The dipole moment μ_z of MgS⁻ from energy bounds alone

MgS⁻ has a bond of 2.22 Å, with z pointing from Mg to S. Ĥ is the Coulomb Hamiltonian of 9 electrons (20 more are frozen) in 8 orbitals: 7σ² 8σ² 3π⁴ 9σ¹ of Hartree–Fock (ROHF) in aug-cc-pVDZ, and the 3 virtual combinations closest to the ANO-RCC-MB space. Its rounded integrals define a finite-basis problem, not the continuum one. Energies are in mEh, with totals counted from E(ROHF) = −597.194 Eh. The spin-averaged Fock levels are 7σ −612 (84% on S), 8σ −161 (83% on S), 3π −106 (88% on S), 9σ 38 (94% on Mg), 4π 267 (89% on Mg) and 10σ 420 (74% on Mg). Percentages are uncertified weights of orbitals on atoms and, below, of vectors in excitations i → a of the ROHF determinant (only the largest are listed).

ψ is the lowest of 616 ²A₁ states (in C₂v), and A is the dipole moment μ_z, Σqz over all charges q, about the centre of nuclear charge (in D). Operators are projected on these states. Enclose ⟨A⟩ in ψ from the concavity of the lowest energy of Ĥ + λA, using a sharp floor under the second level and these trial states, found anew at each λ in fixed orbitals: configuration interaction truncated by excitation rank. Bounds are rounded outwards. Widths are taken from the printed bounds; other table entries, intermediate steps and diagnostics use unrounded values.

As exceptions, the worked example's bounds on ⟨A⟩, its δ, each λ* and ratios quoted in the text come from the printed numbers. The Ritz bound U is rounded up, and Temple's L down.

Shell by shell, ROHF gives 15.239 (frozen electrons) − 2×4.010 (7σ) − 2×3.297 (8σ) − 4×3.734 (3π) + 11.066 (9σ) ≈ −3.25. A's spectrum lies between A₋ = −20.1 and A₊ = 68.3. With ψ as a trial state, the lowest ²A₁ level of Ĥ + λ(A + 3.2) obeys E₀(λ) ≤ E₀(0) + λ(⟨A⟩ + 3.2). So ⟨A⟩ is enclosed by a Ritz bound U ≥ E₀(0) and Temple's L = E − σ²/(β − E) ≤ E₀(±λ), where E and σ are a trial state's mean energy and spread. β is the second level (at λ = 0, 66% 8σ → 9σ) rounded down, and is proved by an untimed Cholesky factorization after lifting the lowest state. λ is in mEh per D.

CISDT (258 functions) has U = −29.20. At λ = 5, L = −27.177 − 14.427²/(105 + 27.177) ≈ −28.76, so ⟨A⟩ ≥ −3.2 + (−28.76 + 29.20)/5 ≈ −3.2. At λ = −2, L = −32.723 − 22.107²/(58 + 32.723) ≈ −38.11, so ⟨A⟩ ≤ −3.2 + (−29.20 + 38.11)/2 ≈ 1.3.
λ | E | σ | β | L | ⟨A⟩
−10 | −67.54 | 38.6 | −16 | −96.42 | ≤ 3.6
−5 | −41.38 | 27.8 | 32 | −51.94 | ≤ 1.4
−2 | −32.72 | 22.1 | 58 | −38.11 | ≤ 1.3
−1 | −30.75 | 20.4 | 66 | −35.07 | ≤ 2.7
−0.5 | −29.93 | 19.7 | 70 | −33.80 | ≤ 6.0
0 | −29.20 | 18.9 | 73 | −32.71 | –
1 | −28.05 | 17.6 | 81 | −30.89 | ≥ −4.9
2 | −27.28 | 16.4 | 87 | −29.65 | ≥ −3.5
5 | −27.18 | 14.4 | 105 | −28.76 | ≥ −3.2
10 | −33.94 | 15.7 | 126 | −35.48 | ≥ −3.9
20 | −73.18 | 24.3 | 128 | −76.13 | ≥ −5.6

Summed over excited states, the uncertified curvature −E₀″(0) is χ = 2×1.39²/103 (66% 8σ → 9σ) + 2×2.16²/168 (76% 3π → 4π) + 2×1.84²/217 (72% 3π → 4π) + 2×5.78²/292 (50% 9σ → 10σ) + … ≈ 0.408. If the uncertainty δ = U − L(0) = 3.51 and χ stayed constant, ±λ would give a width of 2δ/λ + χλ, which is least, 3.4, at λ* = √(7.02/0.408) ≈ 4.1. Of the actual 4.5, rounding aside, about 64% comes from the errors of L, 32% from curvature and the rest from the error of U. Upper bounds E cannot replace L: doing so at λ = ±0.1 would claim [−1.870, −1.831], and miss the true −1.803.

For each trial space, trying round λ in a range set by λ*, the excitation gap and A's spread, and with the width in units of 1.45, the distance from ROHF's −3.25 to the uncertified true −1.80:
trial | dimension | ms each | δ | λ* | best λ tried | lower | upper | width
ROHF | 1 | <0.1 | 260 | 36 | 20, −5 | A₋ | A₊ | 61
CIS | 12 | 0.2 | 250 | 35 | ±20 | −9 | 33 | 29
CISD | 79 | 0.5 | 33 | 13 | ±10 | −7 | 6 | 9.0
CISDT | 258 | 4 | 3.5 | 4.1 | 5, −2 | −3.2 | 1.3 | 3.1
CISDTQ | 478 | 17 | 1.3 | 2.5 | ±2 | −2.7 | −0.5 | 1.5
CISDTQ5 | 588 | 33 | 0.051 | 0.50 | ±0.5 | −2.01 | −1.59 | 0.29
CISDTQ56 | 614 | 38 | 3.4×10⁻⁵ | 0.013 | ±0.01 | −1.809 | −1.797 | 0.0083

From CISDT to CISDTQ56, δ shrinks 100000-fold and the width 380-fold. The ROHF value, −3.2465, is first excluded by CISDT, and CISDTQ56 proves that correlation in this space raises ⟨A⟩ by 1.437 to 1.450 D. ⟨A⟩ is negative, as CISDTQ is the first to prove. Of the uncertified shift, 1.45, changes of occupation (chiefly 8σ −0.039, 3π −0.068, 9σ +0.007, 4π +0.077 and 10σ +0.028) supply 0.94. The other 0.51 is off-diagonal, A_pq times the density matrix, with its largest terms from 3π–4π (4×2.58×0.0583 ≈ 0.60), 8σ–9σ (2×3.21×0.0596 ≈ 0.38) and 9σ–10σ (2×4.00×(−0.0467) ≈ −0.37).

Varying Mg–S, with new orbitals but λ kept near its best value above, CISDTQ56 gives:
Mg–S | ROHF value | β − U | δ | λ | lower | upper
1.90 Å | −1.57 | 125 | 9.8×10⁻⁶ | ±0.01 | −0.5531 | −0.5479
2.22 Å | −3.25 | 102 | 3.4×10⁻⁵ | ±0.01 | −1.809 | −1.797
2.60 Å | −4.86 | 70 | 0.00012 | ±0.02 | −2.787 | −2.763
3.60 Å | −3.39 | 69 | 3.0×10⁻⁷ | ±0.005 | −3.9329 | −3.9300

So ⟨A⟩ falls at each step from 1.90 Å to 3.60 Å.